Quantum bond vibrations in an acyclic C₁₄H₁₆ skeleton

In a Su–Schrieffer–Heeger model without Coulomb terms, 14 π electrons in all, each of spin ½, move on 14 carbon atoms, bonded along 1–2–3–4–5–6–7–8–9–10, 5–14, 6–13, 8–11–12. The one-electron matrix h has −t on each of the 13 bonds, and each t is the coordinate of its own untruncated oscillator, with the potential (t − 1)²/κ and the quantum ω. In units of an unstrained bond's hopping, κ = 0.4 and ω = 0.2. Enclose the ground energy E, counted from the free oscillators' zero-point energy.

Bounds are rounded outwards (lower ones down, upper ones up), and both terms of a bond's energy are rounded so as to lower it. The tables' gaps come from the printed numbers.

At t = 1, det(x + h) = (x − 1)²(x + 1)²(x³ − 3x − 1)(x³ − 3x + 1)(x⁴ − 5x² + 1). The occupied Hückel levels are −2.189, −1.879, −1.532, −1.000, −1.000, −0.457, −0.347, which before rounding give −16.809. A Lewis structure that doubles 1–2, 3–4, 5–14, 6–13, 7–8, 9–10, 11–12, at t = 1.4, gives E ≤ −7·2.4 = −16.8.

At any geometry the electrons' energy is at least −tr|X|, with X = h − μ, and tr|X| ≤ tr(A + XA⁻¹X)/2 for every matrix A > 0. That is quadratic in the t's, so H lies above a set of softened harmonic oscillators. For μ = 0 and a diagonal A, each atom adds −A/2. A bond gains −ct², with c the mean of 1/A on its two atoms, and its ground energy is −c/(1 − κc) + (ω/2)(√(1 − κc) − 1).
A = 1.8, as in McClelland's bound, gives E ≥ −14·0.9 − 13(0.7143 + 0.0119) = −22.0406. Better, take A = 1.3 on the five atoms with one bond, 1.8 on the six atoms with two bonds and 2.2 on the three atoms with three bonds:
three bonds of type 1–2: c = 155/234, 1 − κc = 86/117, energy −0.9012 − 0.0143
two bonds of type 1–3: c = 175/286, 1 − κc = 108/143, energy −0.8102 − 0.0131
two bonds of type 2–2: c = 5/9, 1 − κc = 7/9, energy −0.7143 − 0.0119
five bonds of type 2–3: c = 50/99, 1 − κc = 79/99, energy −0.633 − 0.0107
one bond of type 3–3: c = 5/11, 1 − κc = 9/11, energy −0.5556 − 0.0096
So E ≥ −(5·1.3 + 6·1.8 + 3·2.2)/2 − 3·0.9155 − 2·0.8233 − 2·0.7262 − 5·0.6437 − 1·0.5652 = −21.5792.

From above, relaxing the bonds to t = 1 + κp, with p the bond order, moves the levels to −2.68, −2.33, −1.93, −1.37, −1.32, −0.69, −0.53, at an elastic cost of 2.459. From the unrounded levels, that determinant gives E ≤ −19.230, and mixing in states with one phonon and one electron–hole pair gives E ≤ −19.272 (20 ms). The unrounded levels' HOMO–LUMO gap goes from 0.695 to 1.068. The tables give upper minus lower bound relative to the upper bound's gain over Hückel, here 2.463. The choice A = |X|, with μ at the Fermi level, makes the inequality exact at one geometry. At the relaxed one its diagonal is 1.23, 1.72, 1.61, 1.58, 1.98, 1.99, 1.50, 1.91, 1.70, 1.25, 1.70, 1.25, 1.12, 1.14. The first two rows are worked above, and each later bound is a separate certificate with a full matrix A.
A | E ≥ | gap
a number | −22.0406 | 112%
by number of bonds | −21.5792 | 94%
|X| with every t ≈ 1.26 | −19.638 | 15%
|X| at the relaxed geometry | −19.465 | 7.8%
optimized (8 ms) | −19.462 | 7.7%

At the relaxed geometry the comparison potential touches the true one and is convex, so for classical nuclei that geometry is the global minimum (to 10⁻⁶ in energy). The optimized A leaves frequencies of 0.74, 0.76, 0.77, 0.77, 0.78, 0.81, 0.81, 0.85, 0.87, 0.87, 0.89, 0.89, 0.90 times ω. Against the determinant it loses 0.232, 1.5% of that in the potential's minimum and 98.5% in zero-point energy, while the phonon admixture gains 0.042. Uncertified:
bonds | Hückel p | relaxed t | mean t in the lower bound
1–2 | 0.87 | 1.36 | 1.36
2–3 | 0.48 | 1.17 | 1.17
3–4, 6–13 | 0.80 | 1.34 | 1.33
4–5 | 0.45 | 1.16 | 1.16
5–6 | 0.36 | 1.13 | 1.13
5–14 | 0.81 | 1.34 | 1.33
6–7 | 0.47 | 1.17 | 1.17
7–8 | 0.72 | 1.31 | 1.30
8–9, 8–11 | 0.43 | 1.16 | 1.16
9–10, 11–12 | 0.89 | 1.37 | 1.36

one change | range of relaxed t | E ≥, relaxed A | E ≥, optimized A | E ≤ | gap
ω = 0.03 | as above | −19.266 | −19.266 | −19.236 | 1.2%
ω = 0.3 | as above | −19.583 | −19.575 | −19.291 | 11%
ω = 0.5 | as above | −19.818 | −19.796 | −19.326 | 19%
ω = 1 | as above | −20.405 | −20.327 | −19.394 | 36%
κ = 0.1 | 1.04 to 1.09 | −17.476 | −17.476 | −17.420 | 9.2%
κ = 0.2 | 1.07 to 1.18 | −18.141 | −18.139 | −18.034 | 8.6%
κ = 0.3 | 1.10 to 1.27 | −18.803 | −18.801 | −18.651 | 8.1%
κ = 1.2 | 1.33 to 2.14 | −24.771 | −24.763 | −24.359 | 5.4%
κ = 1.5 | 1.38 to 2.43 | −26.777 | −26.768 | −26.313 | 4.8%